Ising model on the three-layer fcc(100) film, with J₁, J₁′, J₁″, J₃′ and h

The infinite three-layer fcc(100) film consists of the integer points (x, y, z) with x + y + z even and z = 0, 2 (type A) or 1 (type B), with metric R² = x² + y² + z². Each site has a spin σ = ±1, and H = Σ J σᵢσⱼ − Σ h σᵢ, counting each pair once, with couplings labelled by symmetry class.

class | R² | example | pairs per site
1 | 2 | (0,0,0) to (1,0,1), A–B | 8/3
1′ | 2 | (0,0,0) to (1,1,0), A–A | 4/3
1″ | 2 | (1,0,1) to (0,1,1), B–B | 2/3
3′ | 6 | (0,0,0) to (1,1,2), A–A | 4/3

Bound the ground-state energy per site, E₀, for (J₁, J₁′, J₁″, J₃′, h) = (−20, −21, 21, 12, 1), (4, 3, 3, −1, 21), (3, 3, 2, 1, 15) and (6, −4, −2, 7, 12).

With spatial averages M = ⟨σ⟩ and C = ⟨σᵢσⱼ⟩, the energy per site is E = (8/3)J₁C₁ + (4/3)J₁′C₁′ + (2/3)J₁″C₁″ + (4/3)J₃′C₃′ − (2/3)hM_A − (1/3)hM_B. An inequality that holds in every state of a small cluster can be averaged over all the cluster's symmetry images. That makes it a linear constraint on these moments in any configuration, periodic or not. Below, a, b, c, … are the values on a cluster's sites, in order, and brackets give the classes of their pairs. Each step adds a constraint that the last optimum violates, and minimizes E again. The steps were picked from a wider search, with the final certificate known.

For (−20, −21, 21, 12, 1), E = −(2/3)M_A − (1/3)M_B − (160/3)C₁ − 28C₁′ + 14C₁″ + 16C₃′. Term by term, E ≥ −337/3 at the moments (M_A, M_B, C₁, C₁′, C₁″, C₃′) = (1, 1, 1, 1, −1, −1).
On the pair a (0,0,0), b (1,1,2) [types AA; in class 3′], L₁ = ⟨(1−a)(1−b)⟩ = 1 − 2M_A + C₃′ ≥ 0. It was −2 at the last optimum; now linear programming gives E ≥ −335/3 at (0, 1, 1, 1, −1, −1).
On (1,0,1), (0,1,1) [types BB; in class 1″], L₂ = ⟨(1−a)(1−b)⟩ = 1 − 2M_B + C₁″ ≥ 0. It was −2; now E ≥ −334/3 at (0, 0, 1, 1, −1, −1).
On the triangle a (0,0,0), b (1,0,1), c (1,1,2) [types ABA; ab, bc in class 1; ac in 3′], ⟨(a−b+c)²⟩ = 3 − 4C₁ + 2C₃′ ≥ 1, as the sum is odd, so L₃ = 1 − 2C₁ + C₃′ ≥ 0. It was −2; now E ≥ −80 at (1, 0, 1, 1, −1, 1).
On (0,0,0), (1,0,1), (0,1,1) [types ABB; ab, ac in 1; bc in 1″], (b+c−a)² ≥ 1 gives L₄ = 1 − 2C₁ + C₁″ ≥ 0. It was −2; now E ≥ −58 at (0, 0, 0, 1, −1, −1).
The certificate is E + 58 = (1/3)L₁ + (1/6)L₂ + (47/3)L₃ + 11L₄ + 28(1 − C₁′) + (17/6)(1 + C₁″), in which no term is negative. From above, a search of periodic cells suggests σ = −1 only at (1,0,1), (0,0,2), (1,1,2), with periods (2,0,0), (0,2,0) (6-site cell). Per cell 8 of 16, 0 of 8, 4 of 4 and 8 of 8 pairs are antiparallel, which matches the optimum, so E₀ = −58.
Relative to the ordering energy (a uniformly random configuration’s energy minus this one’s), 58, the gap went 94%, 93%, 92%, 38%, 0, and dropping one constraint reopens it to 1.1% (L₁), 0.57% (L₂), 44% (L₃) or 38% (L₄). For general couplings the multipliers are h/3 on L₁, h/6 on L₂, (4J₃′ − h)/3 on L₃, (h − 4J₁ − 4J₃′)/3 on L₄, −4J₁′/3 on (1 − C₁′) and (8J₁ + 4J₁″ + 8J₃′ − 3h)/6 on (1 + C₁″). Varying J₃′ alone, the proof holds for 79/8 ≤ J₃′ ≤ 81/4. Below 79/8 the structure is beaten by σ = +1 everywhere, with moments (1, 1, 1, 1, 1, 1).

For (4, 3, 3, −1, 21), E = −14M_A − 7M_B + (32/3)C₁ + 4C₁′ + 2C₁″ − (4/3)C₃′. With L₁ to L₄, E ≥ −35 at (1, 1, −1, −1, 1, 1).
On (0,0,0), (1,0,1) [types AB; in class 1], L₅ = ⟨(1−a)(1−b)⟩ = 1 − M_A − M_B + C₁ ≥ 0. It was −2; now E ≥ −25 at (1, −1, −1, −1, −1, 1).
On (0,0,0), (1,1,0) [types AA; in class 1′], L₆ = ⟨(1−a)(1−b)⟩ = 1 − 2M_A + C₁′ ≥ 0. It was −2; now E ≥ −18 at (0, 0, −1, −1, −1, 1).
On the sites of L₄, (a+b+c)² ≥ 1 gives L₇ = 1 + 2C₁ + C₁″ ≥ 0. It was −2; now E ≥ −85/6 at (0, 1/2, −1/2, −1, 0, 1).
On (0,0,0), (1,1,0), (1,0,1) [types AAB; ac, bc in 1; ab in 1′], (a+b+c)² ≥ 1 gives L₈ = 1 + 2C₁ + C₁′ ≥ 0. It was −1; now E ≥ −125/9 at (1/3, 1/3, −1/3, −1/3, −1/3, 1).
On the regular tetrahedron a (0,0,0), b (1,1,0), c (1,0,1), d (0,1,1) [types AABB; ac, ad, bc, bd in 1; ab in 1′; cd in 1″], ⟨(a+b+c+d−1)²⟩ = 5 − 4M_A − 4M_B + 8C₁ + 2C₁′ + 2C₁″ ≥ 1, so L₉ = 2 − 2M_A − 2M_B + 4C₁ + C₁′ + C₁″ ≥ 0. It was −4/3; now E ≥ −40/3 at (1, 0, 0, 1, −1, 1).
The certificate is E + 40/3 = (10/3)L₅ + (13/6)L₆ + (11/6)L₉ + (8/3)(1 − M_A) + (1/6)(1 + C₁″) + (4/3)(1 − C₃′). Take σ = −1 only where 2x + z ≡ 1 mod 4 (6-site cell). Per cell 8 of 16, 0 of 8, 4 of 4 and 0 of 8 pairs are antiparallel, which matches the optimum, so E₀ = −40/3.
Relative to the ordering energy, 40/3, the gap went 163%, 88%, 35%, 6.3%, 4.2%, 0, and dropping one constraint reopens it to 23% (L₅), 31% (L₆) or 4.2% (L₉). As C₁′ = 1 + L₆ − 2(1 − M_A), and C₁′ ≤ 1 always, any configuration within ε of E₀ has 1 − (3/4)ε ≤ C₁′ ≤ 1.

For (3, 3, 2, 1, 15), E = −10M_A − 5M_B + 8C₁ + 4C₁′ + (4/3)C₁″ + (4/3)C₃′. With L₁ to L₉, E ≥ −9 at (0, 1, 0, −1, 1, −1).
The certificate is E + 9 = (4/3)L₁ + (5/3)L₆ + 2L₉ + (1 − M_B) + (1/3)(1 + C₁′) + (2/3)(1 − C₁″). Take σ = −1 only at (0,0,0), (0,0,2), with periods (2,0,0), (0,2,0) (6-site cell). Per cell 8 of 16, 8 of 8, 0 of 4 and 8 of 8 pairs are antiparallel, which matches the optimum, so E₀ = −9.
Relative to the ordering energy, 9, dropping one constraint reopens the gap to 26% (L₆) or 9.9% (L₉). Dropping just L₁ costs nothing. The simpler choice of σ = +1 on type A and σ = −1 on type B has moments (1, −1, −1, 1, 1, 1), so the certificate's nonzero terms are 1 − M_B = 2 and 1 + C₁′ = 2, and it lies 2 + (1/3)·2 = 8/3 above the lower bound.

For (6, −4, −2, 7, 12), E = −8M_A − 4M_B + 16C₁ − (16/3)C₁′ − (4/3)C₁″ + (28/3)C₃′. With L₁ to L₉, E ≥ −32 at (0, 0, −1, 1, 1, −1).
On the sites of L₃, (a+b+c)² ≥ 1 gives L₁₀ = 1 + 2C₁ + C₃′ ≥ 0. It was −2; now E ≥ −20 at (0, 1, 0, 1, 1, −1).
The certificate is E + 20 = (8/3)L₁ + (8/3)L₅ + (20/3)L₁₀ + (4/3)(1 − M_B) + (16/3)(1 − C₁′) + (4/3)(1 − C₁″). Take σ = −1 only at (0,0,0), with periods (1,1,0), (1,−1,0) (3-site cell). Per cell 4 of 8, 0 of 4, 0 of 2 and 4 of 4 pairs are antiparallel, which matches the optimum, so E₀ = −20.
Relative to the ordering energy, 20, the gap went 60%, 0, and dropping one constraint reopens it to 20% (L₁), 8.9% (L₅) or 60% (L₁₀). For general couplings the multipliers are (4J₃′ + h − 4J₁)/6 on L₁, (4J₁ − 4J₃′ + h)/3 on L₅, (4J₁ + 4J₃′ − h)/6 on L₁₀, (4J₃′ − 4J₁)/3 on (1 − M_B), −4J₁′/3 on (1 − C₁′) and −2J₁″/3 on (1 − C₁″). Varying h alone, the proof holds for 4 ≤ h ≤ 52. Above 52 the structure is beaten by σ = +1 everywhere, with moments (1, 1, 1, 1, 1, 1).

The searches whose results were kept took 0.7 s.